The spinless Salpeter equation for two quarks of mass 1.6 GeV in a three-quarter-power potential

In the continuum in three dimensions (ħ = c = 1, r in GeV⁻¹), H = 2√(p² + 2.56) + V(r), with V = −0.6/r^(3/4) + 0.3r^(3/4). Bound the lowest level E for ℓ = 0, 1 and 2. Gaps are relative to the kinetic energy, without the rest mass.

Bounds are rounded outwards (lower ones down, upper ones up). Gaps and other percentages come from the printed numbers.

Two local substitutes for the root give lower bounds. One is Herbst's inequality, which in the sector ℓ is |p| ≥ C/r with C = 2Γ(ℓ/2 + 1)²/Γ(ℓ/2 + ½)². It's applied after √(p² + 2.56) ≥ s|p| + 1.6√(1 − s²) for any s in [0, 1]. The other uses that the square root is operator monotone: for any φ(r), 2.56 + p² ≥ M = 2.56 + φ′ + (2ℓ + 2)φ/r − φ², so H ≥ V + 2√M if M ≥ 0. From above, the root lies below each tangent (2.56 + p² + μ²)/(2μ), which gives a Schrödinger operator, and Ritz's method can take it exactly in momentum space. All bounds are proved in interval arithmetic. Brackets show the gap to the best bound on the other side.

For ℓ = 0, where the kinetic energy is about 0.387 (uncertified):
- With C = 2/π and s = 0.45, V + 0.9C/r ≥ 0.2606, with its minimum at r ≈ 0.79, and the mass adds about 2.8577, so E ≥ 3.118 (104%).
- φ = 0.5/r gives M = 0.25/r² + 2.56 and E ≥ 2.931 (152%), tightest at r ≈ 0.57.
- φ = 0.12/r + 1.153r/(1 + r) gives M = 0.1056/r² + 2.56 + 3.18228/(1 + r) − 1.153r/(1 + r)² − 1.329409r²/(1 + r)² and E ≥ 3.494 (7.0%), tightest at r ≈ 0.36 and 1.9.
- φ = 0.005/r + 1.212r/(1 + r) + 0.4e^(−2r) gives M = 0.004975/r² + 2.56 + 3.62388/(1 + r) − 1.212r/(1 + r)² − 1.468944r²/(1 + r)² + 0.796e^(−2r)/r − 0.8e^(−2r) − 0.9696r e^(−2r)/(1 + r) − 0.16e^(−4r) and E ≥ 3.510 (2.9%), tightest at r ≈ 0.57 and 2.0.
- The best φ solves a Klein–Gordon problem: a validated node count shows 2.56 + p² ≥ max(3.5174 − V, 0)²/4, so E ≥ 3.5174 (0.96%).
- The nonrelativistic tangent μ = 1.6 adds 3.2 to the level of p²/1.6 + V, at most 0.35960, so E ≤ 3.5596 (11%).
- The tangent μ = 1.78 adds about 3.21820 to the level of p²/1.78 + V, at most 0.32263, so E ≤ 3.5409 (6.1%).
- The radial function e^(−0.86r) has ⟨V⟩ ≈ −0.06877 and ⟨p²⟩ = 0.7396, so Jensen's inequality would put its kinetic term below 3.63297. Its momentum density, ∝ p²/(p² + 0.7396)⁴, gives about 3.59608, so E ≤ 3.5274 (2.6%).
- Polynomials of 4, 6 and 8 terms times e^(−1.5r) give E ≤ 3.521130, 3.521118 and 3.521108 (1.1 s).
So 3.5174 ≤ E ≤ 3.521108, a gap of 0.96%. The last Ritz step gained 0.27% of that.

For ℓ = 1, where the kinetic energy is about 0.388 (uncertified):
- With C = π/2 and s = 0.43, V + 0.86C/r ≥ 0.8226, with its minimum at r ≈ 2.1, and the mass adds about 2.8891, so E ≥ 3.711 (60%).
- φ = 1.5/r gives M = 2.25/r² + 2.56 and E ≥ 3.681 (68%), tightest at r ≈ 2.0.
- φ = 0.07/r + 1.28r/(2 + r) gives M = 0.2051/r² + 2.56 + 6.2208/(2 + r) − 1.28r/(2 + r)² − 1.6384r²/(2 + r)² and E ≥ 3.932 (3.5%), tightest at r ≈ 2.9.
- φ = 0.13/r + 0.98r/(2 + r) + 0.615r/√(100 + r²) gives M = 0.3731/r² + 2.56 + 4.6452/(2 + r) + 2.9151/√(100 + r²) − 0.98r/(2 + r)² − 0.9604r²/(2 + r)² − 1.2054r²/((2 + r)√(100 + r²)) − 0.378225r²/(100 + r²) − 0.615r²/(100 + r²)^(3/2) and E ≥ 3.9430 (0.65%), tightest at r ≈ 1.4 and 3.6.
- The best φ gives E ≥ 3.94479 (0.19%).
- The nonrelativistic tangent μ = 1.6 adds 3.2 to the level of p²/1.6 + V, at most 0.776399, so E ≤ 3.97640 (8.1%).
- The tangent μ = 1.79 adds about 3.220168 to the level of p²/1.79 + V, at most 0.735613, so E ≤ 3.95579 (2.8%).
- The radial function r e^(−0.84r) has ⟨V⟩ ≈ 0.361727 and ⟨p²⟩ = 0.7056, so Jensen's inequality would put its kinetic term below 3.614195. Its momentum density, ∝ p⁴/(p² + 0.7056)⁶, gives about 3.594694, so E ≤ 3.95643 (3.0%).
- Polynomials of 4, 6 and 8 terms times r e^(−1.5r) give E ≤ 3.9455513, 3.9455325 and 3.9455324 (1.3 s).
So 3.94479 ≤ E ≤ 3.9455324, a gap of 0.19%. The last Ritz step gained under 0.1% of that.

For ℓ = 2, where the kinetic energy is about 0.428 (uncertified):
- With C = 8/π and s = 0.45, V + 0.9C/r ≥ 1.1831, with its minimum at r ≈ 3.2, and the mass adds about 2.8577, so E ≥ 4.040 (43%).
- φ = 2.5/r gives M = 6.25/r² + 2.56 and E ≥ 4.027 (46%), tightest at r ≈ 3.1.
- φ = 0.28/r + 0.2905r e^(−0.1r) gives M = 1.3216/r² + 2.56 + 1.87082e^(−0.1r) − 0.02905r e^(−0.1r) − 0.08439025r²e^(−0.2r) and E ≥ 4.2195 (0.96%), tightest at r ≈ 2.3 and 4.8.
- φ = 0.184/r + 0.04r e^(−0.1r) + 1.566r/(5 + r) gives M = 0.886144/r² + 2.56 + 0.26528e^(−0.1r) − 0.004r e^(−0.1r) − 0.0016r²e^(−0.2r) + 10.385712/(5 + r) − 0.12528r²e^(−0.1r)/(5 + r) − 1.566r/(5 + r)² − 2.452356r²/(5 + r)² and E ≥ 4.2214 (0.51%), tightest at r ≈ 2.1 and 4.6.
- The best φ gives E ≥ 4.22316 (0.10%).
- The nonrelativistic tangent μ = 1.6 adds 3.2 to the level of p²/1.6 + V, at most 1.057351, so E ≤ 4.25736 (8.0%).
- The tangent μ = 1.81 adds about 3.224365 to the level of p²/1.81 + V, at most 1.007581, so E ≤ 4.23195 (2.1%).
- The radial function r² e^(−0.88r) has ⟨V⟩ ≈ 0.598413 and ⟨p²⟩ = 0.7744, so Jensen's inequality would put its kinetic term below 3.652068. Its momentum density, ∝ p⁶/(p² + 0.7744)⁸, gives about 3.636516, so E ≤ 4.23493 (2.8%).
- Polynomials of 4, 6 and 8 terms times r² e^(−1.2r) give E ≤ 4.2236179, 4.2235985 and 4.2235980 (1.4 s).
So 4.22316 ≤ E ≤ 4.2235980, a gap of 0.10%. The last Ritz step gained 0.11% of that.

The step from ℓ = 0 to ℓ = 1 is therefore between 0.4236 and 0.4282 GeV.